43 particles with the Coulomb repulsion 1/r in a periodic 2D cell

43 identical classical particles lie in a periodic cell of area 43, which is a 1 : 2 rectangle. They and their images interact by v(r) = 1/r, in a uniform neutralizing background. Enclose e₀, the least value of the energy per particle e.

Bounds, including those on the frustration, are rounded outwards (lower ones down, upper ones up) after allowing for numerical error, which can move even a round value. Gaps come from the printed bounds.

The edges are 4.637, 9.274, and the wave exp(2πik·x) with indices (n₁ n₂) has k² = q/86, where q = 4n₁² + n₂². Take Ewald's split v = s + w with s = erfc(√π r)/r, and let a hat denote the Fourier transform. Then e = b + ½ Σ s(r) + ½ Σ m ŵ(k). The first sum is over a particle's partners and images, averaged over particles, and the second over k ≠ 0, with m = |Σ exp(2πik·x)|²/1849. The constant is b = [−ŝ(0) − w(0)]/2 = −2. Both sums are nonnegative, so e₀ ≥ −2.0001.

A Bravais lattice fits if its reciprocal basis has integer indices with determinant ±43. The best found are:
basis | q | first three r (partners) | ½ Σ s | ½ Σ m ŵ | e, at most
(2 −9) (3 8) | 97, 100 | 1.062 (2), 1.078 (2), 1.084 (2) | 0.019779 | 0.019779 | −1.960442
(1 9) (5 2) | 85, 104 | 0.994 (2), 1.1 (2), 1.146 (2) | 0.021642 | 0.021642 | −1.95671
(3 −7) (4 5) | 85, 89 | 0.994 (2), 1.017 (2), 1.312 (2) | 0.024222 | 0.024222 | −1.95155
(4 −3) (1 10) | 73, 104 | 0.921 (2), 1.1 (2), 1.316 (2) | 0.02883 | 0.02883 | −1.9423
None of 304 numerical descents beats the first.

Following Delsarte and Yudin, move a function g(x) = Σ g_k cos(2πk·x)/43 from the first sum to the second. Both stay nonnegative if g lies below s summed over images and g_k ≥ −ŵ(k), and the bound rises by [g₀ − g(0)]/2. Linear programs find g, and Taylor bounds on boxes prove the inequality. Gaps are relative to the 0.0396 between b and the upper bound. Unused waves have g_k = 0, so their ½ Σ m ŵ is dropped, which is listed for the best trial on the same scale. The relaxed (dual) optimum can give an unused wave an impossible m ≤ −0.002, and the first with k² < 5.5 is named.
q up to | waves | lower bound | gap | dropped | violated | seconds
25 | 42 | −1.9968 | 92% | 50% | m(1 5) = −0.36 | 0.2
53 | 88 | −1.9840 | 59% | 50% | m(3 5) = −0.58 | 0.3
89 | 142 | −1.9808 | 51% | 50% | m(5 0) = −0.0057 | 0.5
185 | 294 | −1.960741 | 0.76% | under 0.1% | m(6 7) = −0.17 | 0.7 (second of two passes)
289 | 454 | −1.960465 | 0.058% | under 0.1% | – | 7.7
433 | 684 | no gain | – | under 0.1% | – | 17
So −1.960465 ≤ e₀ ≤ −1.960442.

Some waves of the best certificate, with m averaged over those related by symmetry (uncertified; 0 means zero within the solvers' tolerance):
indices | number | q | k | ŵ | ŵ + g_k | m, relaxed | m, trial
(0 1) | 2 | 1 | 0.108 | 7.30 | 7.33 | 0 | 0
(0 2) | 2 | 4 | 0.216 | 2.73 | 2.75 | 0 | 0
(1 0) | 2 | 4 | 0.216 | 2.73 | 2.75 | 0 | 0
(2 8) | 4 | 80 | 0.964 | 0.0162 | 0.0027 | 0 | 0
(4 4) | 4 | 80 | 0.964 | 0.0162 | 0.0016 | 0 | 0
(0 9) | 2 | 81 | 0.970 | 0.0154 | 0.0025 | 0 | 0
(1 9) | 4 | 85 | 0.994 | 0.0128 | 0.0013 | 0 | 0
(3 7) | 4 | 85 | 0.994 | 0.0128 | 0.0011 | 0 | 0
(4 5) | 4 | 89 | 1.017 | 0.0106 | 0 | 0.00056 | 0
(2 9) | 4 | 97 | 1.062 | 0.00731 | 0 | 0.50 | 0.50
(0 10) | 2 | 100 | 1.078 | 0.00637 | 0 | 0.00079 | 0
(3 8) | 4 | 100 | 1.078 | 0.00637 | 0 | 0.50 | 0.50
(4 6) | 4 | 100 | 1.078 | 0.00637 | 0 | 0.0018 | 0
(5 0) | 2 | 100 | 1.078 | 0.00637 | 3.3×10⁻⁵ | 0 | 0
(5 1) | 4 | 101 | 1.084 | 0.00609 | 0 | 0.50 | 0.50
(1 10) | 4 | 104 | 1.100 | 0.00531 | 0 | 0.00061 | 0
(5 2) | 4 | 104 | 1.100 | 0.00531 | 0 | 0.0012 | 0
(5 3) | 4 | 109 | 1.126 | 0.00424 | 0.00011 | 0 | 0
(4 7) | 4 | 113 | 1.146 | 0.00354 | 0.00083 | 0 | 0
(2 10) | 4 | 116 | 1.161 | 0.00310 | 0.00034 | 0 | 0

The infinite triangular crystal has e = −1.9605158. This cell provably frustrates it, by between 5.0×10⁻⁵ and 7.4×10⁻⁵ per particle.